Two-sided bounds on the ionization energies of isocyanic acid

Isocyanic acid, CHNO, has the SMILES N=C=O, whose order numbers its heavy atoms. It is held planar, with these (y, z) in Å: N1 (−0.25, −0.73), C2 (−0.11, 0.48), O3 (−0.14, 1.65), H on N1 (0.51, −1.40). Ĥ is the Coulomb Hamiltonian of 8 electrons (14 more are frozen) in 8 orbitals: 1a″² 8a′² 9a′² 2a″² of Hartree–Fock (RHF) in cc-pVDZ, and the span of their 4 most occupied MP2 natural virtuals. Its rounded integrals define a finite-basis problem, not the continuum one. Energies are in eV, with totals counted from E(RHF) = −167.777 Eh. The Fock levels are 1a″ −17.66 (49% on O3), 8a′ −17.36 (45% on O3), 9a′ −13.00 (64% on N1), 2a″ −12.10 (62% on N1), 10a′ 8.99 (60% on C2), 3a″ 9.68 (57% on C2), 11a′ 30.61 and 4a″ 33.84. Percentages are uncertified weights of orbitals on atoms and, below, of vectors in excitations i → a of the RHF determinant (only the largest are listed).

ψ is the lowest of 900 ¹A′ states (in Cs). Bound the vertical ionization energies I₁ ≤ I₂ ≤ …, counted within each symmetry, to ²A″ and ²A′ states of CHNO⁺ in the same orbitals, with trial spaces of up to n + 1 holes and n particles (1h, 2h1p, …) and sharp floors under higher levels. Bounds are rounded outwards. Widths are taken from the printed bounds; other table entries, intermediate steps and diagnostics use unrounded values.

As exceptions, the intervals for I + ε and comparisons between bounds come from the printed numbers. In the tables, the Ritz value θ₁ is an upper bound, and so is rounded up.

A converged Temple bound fixes ψ's energy at −3.0638. Counted from there, Ritz values θ_j are upper bounds on I_j. Let W be the Gram matrix of their residuals, with W₁₁ = σ₁². Let β_m be level m + 1, rounded down after an untimed diagonalization and proved by a Cholesky factorization, so that I_(m+1) ≥ β_m. If θ_m < β_m, the eigenvalues of the m×m matrix θ_j δ_jk − W_jk/√((β_m − θ_j)(β_m − θ_k)) are lower bounds on I₁ to I_m (Lehmann; Temple for m = 1).

²A″ has 1176 states, beginning with 89% 2a″ hole, 79% 1a″ hole, 58% 9a′ 2a″ → 10a′ and 49% 9a′ 2a″ → 10a′, and β₁ = 15.66, β₂ = 21.29 and β₃ = 22.16. The bare 2a″ hole has θ = 12.096 + 3.064, and 32% of its variance is from 2h1p terms; its largest part is 10% 1a″ 8a′ 2a″ → 10a′ 3a″. At 3h2p, θ₁ = 11.480, θ₂ = 15.959, W₁₁ = 15.39, W₂₂ = 17.78 and |W₁₂| = 1.796. Temple gives I₁ ≥ 11.480 − 15.39/(15.66 − 11.480) ≈ 7.79. For m = 2 the diagonal is 11.480 − 15.39/9.810 = 9.91 and 15.959 − 17.78/5.331 = 12.62, and the coupling 1.796/√(9.810×5.331) = 0.248, so I₁ ≥ 9.88 and I₂ ≥ 12.64.
space | size | ms | θ₁ | σ₁ | I₁ ≥ (m = 1) | I₁ ≥ (m = 2) | I₁ ≥ (m = 3) | I₂ without β₁
1h | 2 | 3 | 15.16 | 12.7 | −309 | −281 | – | [−11.03, 20.73]
2h1p | 34 | 4 | 13.34 | 9.92 | −29.00 | −14.77 | – | [1.43, 18.03]
3h2p | 206 | 7 | 11.49 | 3.92 | 7.79 | 9.88 | −333 | [12.64, 15.96]
4h3p | 588 | 35 | 11.32 | 2.17 | 10.23 | 10.84 | 10.87 | [14.73, 15.75]
5h4p | 970 | 130 | 11.264 | 0.613 | 11.178 | 11.226 | 11.229 | [15.617, 15.673]
6h5p | 1142 | 190 | 11.2611 | 0.195 | 11.2523 | 11.2572 | 11.2575 | [15.6627, 15.6701]
At 5h4p, m = 3 is 2.5 times as tight as Temple. At 3h2p, m = 3 is 93 times looser than Temple.

²A′ has 1176 states, beginning with 89% 9a′ hole, 81% 8a′ hole, 45% 2a″² → 10a′ and 62% 9a′ 2a″ → 3a″, and β₁ = 15.64, β₂ = 21.77 and β₃ = 22.15. The bare 9a′ hole has θ = 12.998 + 3.064, and 34% of its variance is from 2h1p terms; its largest part is 9.9% 1a″ 8a′ 9a′ → 10a′ 3a″. At 3h2p, Temple gives I₁ ≥ 12.171 − 4.067²/(15.64 − 12.171) ≈ 7.40.
space | size | ms | θ₁ | σ₁ | I₁ ≥ (m = 1) | I₁ ≥ (m = 2) | I₁ ≥ (m = 3) | I₂ without β₁
1h | 2 | 3 | 16.07 | 13.0 | – | −104 | – | [−13.47, 20.43]
2h1p | 34 | 4 | 14.04 | 10.0 | −48.09 | −9.47 | – | [1.43, 17.95]
3h2p | 206 | 7 | 12.18 | 4.07 | 7.40 | 10.44 | – | [12.99, 15.92]
4h3p | 588 | 37 | 12.00 | 2.17 | 10.70 | 11.50 | 6.55 | [14.82, 15.72]
5h4p | 970 | 160 | 11.939 | 0.647 | 11.824 | 11.895 | 11.897 | [15.596, 15.648]
6h5p | 1142 | 220 | 11.9349 | 0.190 | 11.9250 | 11.9311 | 11.9312 | [15.6387, 15.6454]
At 3h2p, m = 2 is 2.7 times as tight as Temple. At 4h3p, m = 3 is 4.2 times looser than Temple.

The best bounds, including those from β, compare with Koopmans' theorem (ε is the Fock level, as rounded) as follows, for the distinct tabulated levels enclosed to within 2 eV:
state | largest part | I | width/I | Koopmans' −ε | I + ε
1 ²A″ | 89% 2a″ hole | [11.2575, 11.2611] | 0.032% | 12.10 | [−0.8425, −0.8389]
1 ²A′ | 89% 9a′ hole | [11.9312, 11.9349] | 0.031% | 13.00 | [−1.0688, −1.0651]
2 ²A′ | 81% 8a′ hole | [15.64, 15.6454] | 0.035% | 17.36 | [−1.7200, −1.7146]
2 ²A″ | 79% 1a″ hole | [15.6627, 15.6701] | 0.047% | 17.66 | [−1.9973, −1.9899]